SU(2) electrons at fillings 1/5, 3/5 and 4/3 of graphene's N = 1 Landau level, near a stronger dielectric

Electrons with two degenerate flavours on the infinite plane are confined to graphene's N = 1 Landau level, with ν particles per flux quantum. Lengths are in magnetic lengths ℓ, and energies in e²/ℓ. A half-space with 9 times the host's permittivity begins at distance 3, which gives each unit charge an image −0.8. The pair potential is v(r) = 1/r − 0.8/√(r² + 36), with transform v̂(k) = 2π(1 − 0.8 exp(−6k))/k. The level's form factor is F = 1 − (1/4)x, with x = k². We bound ε, the least interaction energy per particle less the uniform mean field, over all flavour states, in this projected model.

Bounds are rounded outwards: lower ones and their terms down, and upper ones (the trial states' energies) up. Gaps and percentages come from the printed numbers.

The guiding centres Rⱼ have a structure factor s = ⟨|Σⱼ exp(ik·Rⱼ)|²⟩/N ≥ 0, averaged over angles and without the mean density's peak. Write x = k² and [f] = ∫s f exp(−x/2) dx. A particle has on average aₘ = 2ν − 2(−1)ᵐ + [Lₘ] ≥ 0 partners of relative angular momentum m, with Laguerre's Lₘ(x). Swapping a pair's flavours gives −(−1)ᵐ, so the SU(2) generators' structure factor, also nonnegative, has moments [Lₘ]′ = 3 − (3/2)aₘ for even m and −3 + (1/2)aₘ for odd m. Pairs of holes can't be negative in number either, so aₘ ≥ 12 − 12/ν for odd m and 4 − 4/ν for even m. With U = (1 − (1/4)x)² v̂/(4π), ε = ε₀ + [U]/2, where ε₀ = −½∫U exp(−x/2) dx = −0.36742, rounded down. Since s ≥ 0, any W ≤ U has [W] ≤ [U], and any Y ≥ 0 has [Y] ≥ 0. A certificate is a W whose moment the constraints bound from below. Interval arithmetic proves each inequality for all x > 0.

ν = 1/5.
W = 0.2845L₀ + 0.135L₁ + 0.059L₂ + 0.014L₃ = 0.4925 − 0.295x + 0.101x²/2 − 0.014x³/6 ≤ U
Y = 0.001L₀ ≥ 0

x | 0.5 | 1 | 1.8 | 4 | 7.6 | 10 | 15
U | 0.5352 | 0.2807 | 0.1127 | 0 | 0.1469 | 0.3558 | 0.9763
W | 0.3573 | 0.2457 | 0.1115 | −0.0288 | 0.1431 | 0.2592 | −0.4450
Y | 0.0010 | 0.0010 | 0.0010 | 0.0010 | 0.0010 | 0.0010 | 0.0010

So [W] − [Y]′ = 0.386 − 0.985ν + 0.286a₀ + 0.135a₁ + 0.059a₂ + 0.014a₃, and ε ≥ −0.36742 + 0.09450 = −0.27292.

ν = 3/5. No short certificate was found that gains much.

ν = 4/3. No short certificate was found that gains much.

Upper bounds come from Hartree–Fock states with full flavours and one partly filled. Uniform occupation f of a flavour gives its particles fε₀. Two crystals that converged poorly are left out.

State | ν = 1/5 | ν = 3/5 | ν = 4/3
uniform occupation | −0.0734 | −0.220 | −0.3061
stripes | −0.2055 (period 4.9) | −0.303 (period 4.1) | −0.3393 (period 4.3)
triangular Wigner crystal | −0.2436 | −0.317 (of holes) | −0.3466
triangular crystal of 2-particle bubbles | – | −0.299 (of holes) | −0.3353
triangular crystal of 3-particle bubbles | – | −0.276 (of holes) | –

Optimized lower bounds follow, first from the pair constraints up to a given m, and last with one group of them left out.

Constraints | ν = 1/5 | ν = 3/5 | ν = 4/3 | Time
s ≥ 0 alone | −0.3675 | −0.368 | −0.3675 | –
m ≤ 1 | −0.3319 | −0.368 | −0.3675 | 0.08 s
m ≤ 3 | −0.2703 | −0.368 | −0.3675 | 0.08 s
m ≤ 5 | −0.2613 | −0.368 | −0.3675 | 0.09 s
m ≤ 7 | −0.2599 | −0.368 | −0.3674 | 0.1 s
m ≤ 11 | −0.2599 | −0.368 | −0.3674 | 0.2 s
m ≤ 15 | −0.2598 | −0.368 | −0.3674 | 0.2 s
m ≤ 19 | −0.2597 | −0.368 | −0.3674 | 0.2 s
m ≤ 19 without aₘ ≥ 0 | −0.3675 | −0.368 | −0.3674 | –
m ≤ 19 without the flavour channel | −0.2597 | −0.368 | −0.3674 | –
m ≤ 19 without hole pairs | – | – | −0.3675 | –

With gaps relative to the best trial energy:
At ν = 1/5, −0.2597 ≤ ε ≤ −0.2436 (6.6%); at maximal polarization, the pair constraints of the one partly filled flavour give ε ≥ −0.2595.
At ν = 3/5, −0.368 ≤ ε ≤ −0.317 (16%); at maximal polarization, the pair constraints of the one partly filled flavour give ε ≥ −0.353.
At ν = 4/3, −0.3674 ≤ ε ≤ −0.3466 (6.0%); at maximal polarization, the pair constraints of the one partly filled flavour give ε ≥ −0.3570.